Torsional levels of selenophene-2-carbaldehyde

Let φ be the Se–C–C–O dihedral angle of selenophene-2-carbaldehyde (SMILES O=Cc1ccc[se]1). In cm⁻¹, on 2π-periodic functions,

H = −(d/dφ)F(d/dφ) + V, F = 1.71 − 0.07 cos φ + 0.17 cos 2φ,
V = 1970 − 253 cos φ − 1641 cos 2φ − 76 cos 3φ.

V was fitted to MP2/def2-TZVP energies along a relaxed scan (rms error 10 cm⁻¹), and F to the inverse reduced moment of inertia; the rounded numbers define H. Let E₀ < E₁ < … be the levels whose states are even in φ. Bound the ground level E₀ and the spacings above it, and find what they prove about the shape of selenophene-2-carbaldehyde. All claims are about this model, not about experiment.

Bounds, including derived ones, the tabulated min U and any figure marked "at least", are rounded outwards (lower ones down, upper ones up). Percentages come from the printed numbers.

Between 0° and 180°, V peaks at 90° (3611.0). The well at 0° has V = 0.000 and V″ = 7501.00, so its harmonic quantum is √(2·1.81000·7501.00) = 164.784 and its harmonic ground level 82.392. The well at 180° has V = 658.000 and V″ = 5627.00, so its harmonic quantum is √(2·1.95000·5627.00) = 148.139 and its harmonic ground level 732.070.

For any S(φ), Barta's inequality with exp S gives E₀ ≥ min U, where U = V − (FS′)′ − FS′². A cosine series S makes U a polynomial in cos φ, whose minimum is checked by Sturm's theorem.

S = 45.1 cos φ gives U ≈ 317.367 − 144.117 cos φ − 77.969 cos 2φ − 100.095 cos 3φ + 86.445 cos 4φ, with the minima 81.548 at 6° and 256 at 130°.

S = 46.2 cos φ − 0.276 cos 2φ gives a U with the minima 81.571 at 6° and 82.187 at 126°.

S = 46.92787 cos φ + 0.217657 cos 2φ − 0.2972672 cos 3φ gives a U with the minima 81.672799 at 0°, 81.672800 at 10° and 82.216362 at 103°.

cosines in S | best min U found | distance to the upper bound 81.673181, relative to the zero-point energy 81.7 | time
1 | 81.54 | 0.16% | 80 ms
2 | 81.57 | 0.13% | 100 ms
3 | 81.67279 | 0.00048% | 200 ms

Excited levels need another argument. Keep cos mφ for m ≤ M. Within the omitted waves H ≥ 1.53m², and only the first 3 of them couple back, so a finite matrix bounds every level from below. That floor passes E₃ only from m ≈ √(731.4/1.53) = 21.9. The upper ends are Ritz values, and the results after this table use M = 48. Rows that would repeat the one above are left out.

M | E₀ | E₃ | time
8 | [−332, 123] | [185, 1363] | 8 ms
16 | [−5, 83] | [470, 883] | 10 ms
24 | [81.6715, 81.6738] | [731.36062, 731.36160] | 20 ms
32 | [81.673180, 81.673181] | [731.361563, 731.361564] | 30 ms

In this table Barta's bound with 3 cosines is passed at M = 32. The lowest harmonic level, 82.392, is too high by at least 0.71.

With E₁ in [404.3690, 404.3691], the spacing E₁ − E₀ is 322.69 to 322.70. The same truncation works in the other sector, where the bounds are subtracted before rounding. Among sin mφ, the lowest level is 162.50 to 162.51 above E₀. E₀ is about 3529.3 below the lowest peak, at 90°.

Which levels belong to the well at 180°? A Ritz vector's residual, over the certified distance to the neighbouring levels, bounds the error in any probability (Davis–Kahan), here by 2×10⁻⁶. The weights from 90° to 180°, with its symmetric images, are:

level | energy | weight
E₀ | [81.673180, 81.673181] | ≤ 0.001
E₁ | [404.3690, 404.3691] | ≤ 0.001
E₂ | [717.7284, 717.7285] | ≤ 0.001
E₃ | [731.361563, 731.361564] | ≥ 0.999

So E₃ is the first of these levels to lie mostly in that range, and it is below the well's rim, 3611.0. That conformer of selenophene-2-carbaldehyde is 649.68 to 649.69 cm⁻¹ above the ground level. Against the well at 0°, the minima alone would say 658.00, and the harmonic levels 649.68.

Gaps and ratios use the printed bounds unless stated. Intermediate decimals and uncertified values are each rounded from full precision.